A moment hierarchy for spins 1 on a polyhedron of 24 triangles and 1 hexagon

All 16 sites have spin s = 1. H = Σ J Sᵢ·Sⱼ over 39 bonds:
J = 1 on the path 1–2–…–16, 1–3, 1–14, 2–7, 2–8, 2–14, 3–5, 3–6, 3–7, 4–12, 5–10, 5–12, 6–9, 6–10, 7–9, 8–14, 8–15, 9–11, 9–15, 10–12, 11–15, 11–16, 12–16, 13–16, 14–16
It has 4.3×10⁷ states and 6 site symmetries. Enclose its ground-state energy E₀.

Bounds are rounded outwards (lower ones down, upper ones up). Gaps and percentages come from the printed bounds.

Luttinger–Tisza. As a matrix, J + diag(μ) ⪰ 0 for μ = 2.03 on {1,4,13}, 1.67 on {2,5,16}, 3 on {3,12,14}, 2.01 on {6,7,8,10,11,15} and 2.96 on {9}. Then H + ½Σ μSᵢ² is a sum of squares, and E₀ ≥ −½Σ μ s(s+1) = −½(3×2.03×2 + 3×1.67×2 + 3×3×2 + 6×2.01×2 + 2.96×2) ≥ −35.120. With s² instead, unentangled states have ⟨H⟩ ≥ −17.560.

Or split H into solvable pieces and their symmetry images, and add up the minima. S(A) sums the spins on the sites A:
  0.25 S(1,2,3)² ≥ 0; likewise S(1,2,14)², S(3,4,5)², S(4,5,12)², S(12,13,16)² and S(13,14,16)²
  0.25 S(2,3,7)² ≥ 0; likewise S(2,8,14)², S(3,5,6)², S(5,10,12)², S(11,12,16)² and S(14,15,16)²
  0.25 S(2,7,8)² ≥ 0; likewise S(5,6,10)² and S(11,15,16)²
  0.5 S₃·S(1,4) ≥ −0.5×1×(2 + 1) = −1.5; likewise S₁₂·S(4,13) and S₁₄·S(1,13)
  0.25 S(3,6,7)² ≥ 0; likewise S(8,14,15)² and S(10,11,12)²
  0.25 S(6,7,9)² ≥ 0; likewise S(8,9,15)² and S(9,10,11)²
  0.25 S(6,9,10)² ≥ 0; likewise S(7,8,9)² and S(9,11,15)²
Pairs in several pieces get their full J: 2×0.5 = 1 on 1–2, 1–3, 2–3, 2–7, 3–6, 6–7, 6–9, 6–10 (and pairs equivalent by symmetry). Subtract the squares' s(s+1) terms, 18×2 = 36. So E₀ ≥ −3×1.5 − 36 = −40.5. Luttinger–Tisza's optimum would make 0.5 S₃·S(1,4) ≈ −1.67, below its minimum.

From above, couple spins of sizes a and b to c (a ⊗ b → c), step by step. In a coupled state Sᵢ acts as gᵢS(A) (projection theorem), with g = 1 at first. Joining A to B adds the energy K times the product S(A)·S(B), where K = Σ J gᵢgⱼ over the bonds between them:
  Align S(1,4,6) to 3: g = 1/3.
  Align S(9,14) to 2: g = 1/2.
  Align S(11,13,15) to 3: g = 1/3, inner bonds 1×1 = 1.
  S₂ with S₇, 1 ⊗ 1 → 0: product (0 − 2 − 2)/2 = −2, K = 1, energy −2.
  S(11,13,15) with S₁₆, 3 ⊗ 1 → 2: product (6 − 12 − 2)/2 = −4, K = 3×1×(1/3) = 1, energy −4; g scales by (12 − 4)/6 = 4/3 and −1/3.
  S(1,4,6) with S₃, 3 ⊗ 1 → 2: product (6 − 12 − 2)/2 = −4, K = 3×1×(1/3) = 1, energy −4; g scales by (12 − 4)/6 = 4/3 and −1/3.
  S(1,3,4,6) with S(11,13,15,16), 2 ⊗ 2 → 4: product (20 − 6 − 6)/2 = 4, K = 0, energy 0; g scales by 1/2 and 1/2.
  S₅ with S₁₀, 1 ⊗ 1 → 0: product (0 − 2 − 2)/2 = −2, K = 1, energy −2.
  S(1,3,4,6,11,13,15,16) with S₁₂, 4 ⊗ 1 → 3: product (12 − 20 − 2)/2 = −5, K = 3×1×(2/9) + 1×(−1/6) = 0.5, energy −2.5; g scales by (20 − 5)/12 = 5/4 and −1/4.
  S(1,3,4,6,11,12,13,15,16) with S₈, 3 ⊗ 1 → 4: product (20 − 12 − 2)/2 = 3, K = 1×(5/18) = 5/18, energy 5/6; g scales by (12 + 3)/20 = 3/4 and 1/4.
  S(1,3,4,6,8,11,12,13,15,16) with S(9,14), 4 ⊗ 2 → 2: product (6 − 20 − 6)/2 = −10, K = 6×1×(5/24)×(1/2) + 2×1×(1/4)×(1/2) + 1×(−5/32)×(1/2) = 51/64, energy −255/32.
So E₀ ≤ 1 − 2×2 − 2×4 − 2.5 + 5/6 − 255/32 = −1981/96, with S = 2 carried by S(1,3,4,6,8,9,11…16).

Matrix-product states of spin 2 keeping 10, 30, 100 and 300 multiplets (15 s) certify E₀ ≤ −23.048, −23.554, −23.766 and −23.808. From below, minimize ⟨H⟩ over moments that obey ⟨O†O⟩ ≥ 0 for O in a growing span of operators, and two commutator conditions that any ground state meets. Quadratics are Sᵢ·Sⱼ, Sᵢ×Sⱼ and the symmetric traceless tensors SᵢᵃSⱼᵇ (also with i = j). Gaps are relative to the best trial energy, −23.808:
  the identity and the 16 spins, which is Luttinger–Tisza with the best μ (26 moments, <0.1 s): E₀ ≥ −34.998, gap 47%
  + quadratics on the 39 bonds (457 moments, 0.2 s): E₀ ≥ −26.321, gap 11%
  + quadratics on 93 pairs within distance 2 (1258 moments, 2 s): E₀ ≥ −25.689, gap 7.9%
  + quadratics on all 120 pairs (1302 moments, 3 s): E₀ ≥ −25.569, gap 7.4%
  + ⟨[H, Sᵢ·Sⱼ×Sₖ]⟩ = 0 (1302 moments, 2 s): E₀ ≥ −25.521, gap 7.2%
  + ⟨[O†, [H, O]]⟩ ≥ 0 (1302 moments, 9 s): E₀ ≥ −25.390, gap 6.6%
So −1.5869 ≤ E₀/16 ≤ −1.4880. Entanglement gains at least −17.56 + 23.808 = 6.248, and the enclosure's width, 1.582, is 25% of that.

The quadratics gain 9.429 in reaching −25.569. That bound falls to −26.873 (14% of the gain lost) without Sᵢ·Sⱼ, falls to −31.122 (59% of the gain lost) without Sᵢ×Sⱼ and falls to −25.572 (under 1% of the gain lost) without the tensors.

Uncertified mean ⟨Sᵢ·Sⱼ⟩ in the last relaxation (trial state in brackets), for 42 of the 120 pairs:
  distance 1: −0.741 (−0.506) on 3 pairs like 1–2, −1.048 (−1.048) on 6 pairs like 1–3, −0.216 (−0.290) on 6 pairs like 2–3, −0.859 (−0.773) on 6 pairs like 2–7, −0.535 (−0.611) on 6 pairs like 3–6, −0.778 (−0.556) on 3 pairs like 6–7, −0.618 (−0.681) on 6 pairs like 6–9
  distance 2: 0.671 (0.732) on 3 pairs like 1–4
  distance 3: −0.719 (−0.736) on 3 pairs like 1–9
The pieces' gap of 70% arises as the trial state's unrounded correlations give 0.25 S(1,2,3)² ≈ 0.58 against 0, 0.25 S(2,3,7)² ≈ 0.66 against 0, 0.25 S(2,7,8)² ≈ 0.69 against 0, 0.5 S₃·S(1,4) ≈ −1.05 against −1.5, 0.25 S(3,6,7)² ≈ 0.61 against 0, 0.25 S(6,7,9)² ≈ 0.54 against 0 and 0.25 S(6,9,10)² ≈ 0.78 against 0.

With ⟨H⟩ at most the trial energy, quadratics and commutators certify that in any ground state ⟨Sᵢ·Sⱼ⟩, averaged over the 6 pairs like 2–3, is in [−1.143, 0.786], which leaves its sign open. Likewise S(S+1) ≤ 16.6, so the total spin is at most 3.